Seven neutrons in the 0i13/2 shell with a Gaussian force: bounds on the ground state

Seven neutrons occupy one j = 13/2 orbit, a finite basis of 14 states, as in the simplest model of ¹⁸⁹Pb on a ¹⁸²Pb core. In MeV,
H = −2 n₀ − 1.7 n₂ − 1.26 n₄ − 0.94 n₆ − 0.77 n₈ − 0.74 n₁₀ − 0.94 n₁₂,
where n_J counts the pairs of angular momentum J = 0, 2, …, 12. The pair energies come, scaled and rounded, from an attraction ∝ exp(−r²/μ²) that is the same in all partial waves, with μ = 1.5 in units of the oscillator length. Bound E, the lowest of the 169 levels with any total spin I.

Bounds are rounded outwards (lower ones down, upper ones up), and the certificate's collected terms down. Gaps and percentages come from the printed numbers.

⟨H⟩ depends only on the mean n_J ≥ 0, so minimizing it under any conditions that every state obeys bounds E from below. There are 7·6/2 = 21 pairs, so E ≥ 21·(−2) = −42. That minimum has n₀ = 21.

The square of the rank-k multipole operator (k = 1, …, 13) can't be negative. Recoupled into pairs, it is G_k = 7 + 2 Σ R_k(J) n_J ≥ 0, with R_k(J) = −14{13/2 13/2 J; 13/2 13/2 k} (a 6j symbol). With v particles unpaired (the seniority), the quasi-spin Casimir gives n₀ = (7 − v)(9 − v)/28. The levels divide into 1 with v = 1, 20 with v = 3, 81 with v = 5 and 67 with v = 7, so n₀ ≤ 12/7.

Of these 14 inequalities the minimum violates eight. Each step imposes the violated one that raises the bound most. Only the closest runners-up are named, and bounds come from the unrounded minima.
1. G₁₃ ≈ 7 − 2 n₀ − 1.3 n₂ − 0.4673 n₄ − 0.0885 n₆ − 0.008 n₈ − 0.0003 n₁₀ − 3×10⁻⁶ n₁₂ is −35 there. Imposing G₁₃ ≥ 0 gives E ≥ −24.54, at n₄ ≈ 14.98 and n₁₂ ≈ 6.02. In its place, G₃ (which was −35) would give −28.86, G₁ (which was −35) would give −30.41 and G₅ (which was −35) would give −35.07.
2. G₄ = 7 + (7956 n₀ + 3519 n₂ − 2263 n₄ − 3006 n₆ + 1494 n₈ + 2349 n₁₀ − 3861 n₁₂)/3978 is −7.4 there. Imposing G₄ ≥ 0 gives E ≥ −23.59, at n₄ ≈ 14.98, n₁₀ ≈ 4.72 and n₁₂ ≈ 1.31. In its place, G₆ (which was −7.2) would give −24.17, G₁₂ (which was −7.5) would give −24.19 and G₁ (which was −9.6) would give −24.27.
3. G₆ = 7 + (41990 n₀ − 969 n₂ − 15865 n₄ + 13521 n₆ − 3489 n₈ − 2425 n₁₀ − 10153 n₁₂)/20995 is −5.5 there. Imposing G₆ ≥ 0 gives E ≥ −23.40, at n₂ ≈ 5.38, n₁₀ ≈ 2.17 and n₁₂ ≈ 13.44. In its place, G₁ (which was −14) would give −23.50.
4. G₃ = 7 − (48620 n₀ + 31603 n₂ + 2105 n₄ − 19994 n₆ − 16654 n₈ + 10725 n₁₀ + 17303 n₁₂)/24310 is −10.5 there. Imposing G₃ ≥ 0 gives E ≥ −23.39, at n₂ ≈ 2.53, n₄ ≈ 7.45, n₆ ≈ 2.54, n₁₀ ≈ 3.30 and n₁₂ ≈ 5.19. In its place, G₅ (which was −4.6) would give −23.40.
5. G₁ = 7 − (390 n₀ + 366 n₂ + 310 n₄ + 222 n₆ + 102 n₈ − 50 n₁₀ − 234 n₁₂)/195 is −5.41 there. Imposing G₁ ≥ 0 gives E ≥ −23.27, at n₂ ≈ 4.40, n₄ ≈ 2.02, n₆ ≈ 3.58, n₈ ≈ 2.71 and n₁₂ ≈ 8.30. In its place, G₁₂ (which was −1.2) would give −23.39.
6. G₅ = 7 − (184756 n₀ + 39083 n₂ − 81415 n₄ − 2886 n₆ + 64614 n₈ − 60159 n₁₀ + 73931 n₁₂)/92378 is −1.5 there. Imposing G₅ ≥ 0 gives E ≥ −23.15, at n₀ ≈ 1.82, n₄ ≈ 6.66, n₆ ≈ 0.494, n₈ ≈ 3.85 and n₁₂ ≈ 8.17.
7. G₉ = 7 − (193154 n₀ − 96577 n₂ + 74727 n₄ − 68471 n₆ + 59179 n₈ + 38051 n₁₀ + 2171 n₁₂)/96577 is −3.99 there. Imposing G₉ ≥ 0 gives E ≥ −23.15, at n₀ ≈ 1.12, n₂ ≈ 1.38, n₄ ≈ 5.62, n₆ ≈ 0.961, n₈ ≈ 3.73 and n₁₂ ≈ 8.18. In its place, n₀ ≤ 12/7 would give −23.15.
Now all 14 hold, and G₁₃ and G₆ are no longer tight. For a certificate, subtract the conditions with rounded multipliers, collect terms, and give all 21 pairs the lowest coefficient:
H ≥ H − 0.1126 G₄ − 0.3326 G₃ − 0.264 G₁ − 0.09798 G₅ − 0.001944 G₉
≥ −5.6639 − 0.8322 n₀ − 0.8323 n₂ − 0.8324 n₄ − 0.8324 n₆ − 0.8324 n₈ − 0.7905 n₁₀ − 0.8324 n₁₂
≥ −5.6639 − 21·0.8324 ≥ −23.15.
Leaving out one group at a time, the linear program falls to −33.92 without the odd-rank G_k and to −23.58 without the even-rank G_k, and can spare seniority.

Trial states in this sector bound E from above. The one of seniority 1, with n_J ≈ 1.71, 1.07, 1.93, 2.79, 3.64, 4.50, 5.36, gives E ≤ −21.46. The best vector in 169 determinants (20 ms), with n_J ≈ 0.82, 2.07, 2.57, 2.89, 3.00, 3.61, 6.06, gives E ≤ −21.77. The best vector's excess of 1.38 MeV over −23.15 comes from the certificate's terms (multiplier times value in the unrounded state), led by 0.1126·4.20 for G₄ (34%), 0.3326·0.979 for G₃ (24%), 0.09798·2.25 for G₅ (16%), 0.264·0.733 for G₁ (14%) and 0.0419·3.61 for n₁₀ (11%).

For O of the form a†a†a† (T1) or a†a†a (T2), the three-body terms of O†O + OO† ≥ 0 cancel, which leaves 34 matrix conditions on the n_J, of size ≤ 7. Step 7 violates 24, above all T2 at rank 7/2. That one implies 11 n₀ + 17 n₂ + 29 n₄ + 21 n₆ + 12 n₈ + 123 n₁₀ − 89 n₁₂ ≥ 0, where step 7 has −464, and this cut alone gives −22.67. With all 34, a minimum (uncertified) has n_J ≈ 1.71, 1.02, 3.20, 2.95, 2.78, 3.16, 6.19.
conditions | E ≥ | gap | time
sum rules | −42.00 | 1076% | <1 ms
linear program | −23.15 | 73% | 2 ms
+ T1 | −22.45 | 36% | 30 ms
+ T2 | −22.25 | 26% | 70 ms
Gaps to the upper bound are shares of the 1.88 MeV of binding below −19.89, the mean energy of all states. So −22.25 ≤ E ≤ −21.77 MeV, with the lower bound from the T2 row, whose own certificate isn't printed.

At fixed I, Σ J(J + 1) n_J is fixed too, and each spin gets its own two lower bounds and upper bound. Here are eight of them.
I | levels | linear program | + T1, T2 | E ≤
1/2 | 3 | −23.129 | −22.008 | −20.889
3/2 | 4 | −23.120 | −22.124 | −21.160
5/2 | 7 | −23.093 | −22.105 | −21.229
7/2 | 9 | −23.056 | −22.078 | −21.654
9/2 | 10 | −23.008 | −22.043 | −21.760
11/2 | 11 | −22.949 | −21.997 | −21.771
13/2 | 13 | −22.875 | −22.004 | −21.653
15/2 | 12 | −22.790 | −21.857 | −21.447
The ground state lies at or below −21.771. Run on all 24 possible spins, listed or not, the linear program leaves I ≤ 29/2 for it, the least bound among the rest being −21.693 at I = 31/2. Adding T1 and T2 leaves I ≤ 15/2, the least bound among the rest being −21.765 at I = 17/2. The least of all the spins' bounds, at I = 3/2, sharpens the result to E ≥ −22.124 MeV.